16 s and d bosons between the U(5), O(6) and SU(3) limits: the lowest L = 0 level

In the interacting boson model of a nucleus, 16 bosons occupy one s and five d states. With n_d the number of d bosons, d̃_m = (−1)^m d_(−m) and T_k = [d† × d̃] coupled to rank k,
H = 130 n_d − Q·Q, Q = d†s + s†d̃ − 0.2 (√7/2) T₂,
in units of the quadrupole strength. Bound E, the lowest energy with angular momentum L = 0.

After allowing for any numerical error, bounds are rounded outwards (lower ones down, upper ones up), and gaps come from the printed numbers. In the pair matrices, diagonal elements are rounded down, and the others away from zero.

Q = 0.8 Q′ + 0.2 Q″ mixes generators of O(6) and SU(3), so Q·Q = 0.8 Q′·Q′ + 0.2 Q″·Q″ − 0.28 T₂·T₂. In the labels σ of O(6) and τ of O(5), Q′·Q′ = σ(σ + 4) − τ(τ + 3), while Q″·Q″ = C/2 − 3L(L + 1)/8 with the SU(3) Casimir C = λ² + μ² + λμ + 3λ + 3μ, and T₂·T₂ = [4n_d(n_d + 5) − 4τ(τ + 3) + L(L + 1)]/14. So at L = 0, H = f − 0.8 σ(σ + 4) − 0.1 C, with f = 130.4 n_d + 0.08 n_d² + 0.72 τ(τ + 3), and E is at least the sum of the parts' minima. This L allows τ = 0, 3, 6, 9, 12, … with n_d = τ, τ + 2, …, and f is least at n_d = 0, τ = 0. With σ ≤ 16 and C ≤ 32·35 (at λ = 32, μ = 0), E ≥ 0 − 256 − 112 ≥ −368.00. The first two parts both conserve τ, and together are tridiagonal in n_d, since σ(σ + 4) = 16·20 − P†P with P = d̃·d̃ − s². At τ = 0 the diagonal is (−64, 158.72, 394.88, 644.48, 907.52, 1184, 1473.92, 1777.28, 2094.08) and the off-diagonal −0.8·(√2400, √5096, √7128, √7920, √7280, √5400, √2856, √608), with no eigenvalue below −70.91. Next, τ = 3 has none below 264.69, τ = 6 none below 632.78 and τ = 9 none below 1031.10, nor do the remaining τ. So E ≥ −70.91 − 112 ≥ −182.91.

H is also a sum over 120 pairs, once one-body terms are shared among 15 partners. On the pair states (s², d²) of spin 0, (sd, d²) of spin 2 and d² of spin 4, the pair Hamiltonian, rounded so that its lowest eigenvalues can only fall, is [−0.6667, −4.4722; −4.4722, 17.0506], [6.262, 0.7484; 0.7484, 17.2206] and 17.1506, with lowest eigenvalues ≥ −1.7316, 6.2111 and 17.1506. So E ≥ 120·(−1.7316) ≥ −207.80. Fixing ⟨L·L⟩ = 0 gives −137.85. That optimum is no state, since its unrounded moments give ⟨|d†s − s†d̃|²⟩ ≈ −34 and ⟨T₃·T₃⟩ ≈ −2.9.

Squares of one-body operators can't be negative, so they can be subtracted from H first, as can any multiple of L·L, which vanishes in this sector. The best choice, rounded, is O₁†·O₁ + 13.6706 T₃·T₃ + 1.35636 L·L, with O₁ = −0.3081 d†s + 2.1809 s†d̃ + 0.2136 (√7/2) T₂. The pair matrices become [−0.73, −1.4672; −1.4672, 67.1632], [−0.7618, −0.0001; −0.0001, −0.7617] and −0.7618, with lowest eigenvalues ≥ −0.7617, −0.7619 and −0.7618. So E ≥ 120·(−0.7619) ≥ −91.43. Unrounded, the bound is −91.40. Reoptimized, it falls to −113.66 without the squares of rank 2 and −91.44 without T₃·T₃, while any other one kind can be left out to these digits.

The lowest L = 0 states of the three symmetry limits, and diagonalization (915 states), give upper bounds. The relaxations' moments are uncertified.
source | bound on E | ⟨n_d⟩ | ⟨n_d²⟩ | ⟨Q·Q⟩
U(5) vibrator | ≤ −79.99 | 0 | 0 | 80.00
O(6) γ-soft rotor | ≤ 595.86 | 7.06 | 54.26 | 321.79
SU(3) rotor | ≤ 1025.52 | 10.32 | 110.34 | 316.42
diagonalization | ≤ −91.35 | 0.11 | 0.23 | 105.33
with squares (30 ms) | ≥ −91.40 | 0.11 | 0.23 | 105.52
pairs and L·L (30 ms) | ≥ −137.85 | 0.41 | 6.59 | 191.36
So −91.40 ≤ E ≤ −91.35, with the lower bound from the unrounded squares, which aren't printed. Relative to the quadrupole energy 105.33, the gaps are 263% for the separate Casimirs, 87% for the tridiagonal bound, 44% for pairs with ⟨L·L⟩ fixed and 0.047% with squares.

Two lower bounds and the upper bound, for even L up to 8:
L | tridiagonal | with squares | E ≤
0 | −182.91 | −91.40 | −91.35
2 | −74.25 | −79.75 | 10.47
4 | 38.98 | −52.47 | 117.20
6 | 156.68 | −9.58 | 228.66
8 | 278.75 | 48.90 | 344.70
E(2) − E(0) lies between 17.10 and 101.87, and the ratio [E(4) − E(0)]/[E(2) − E(0)] between 1.27 and 12.20.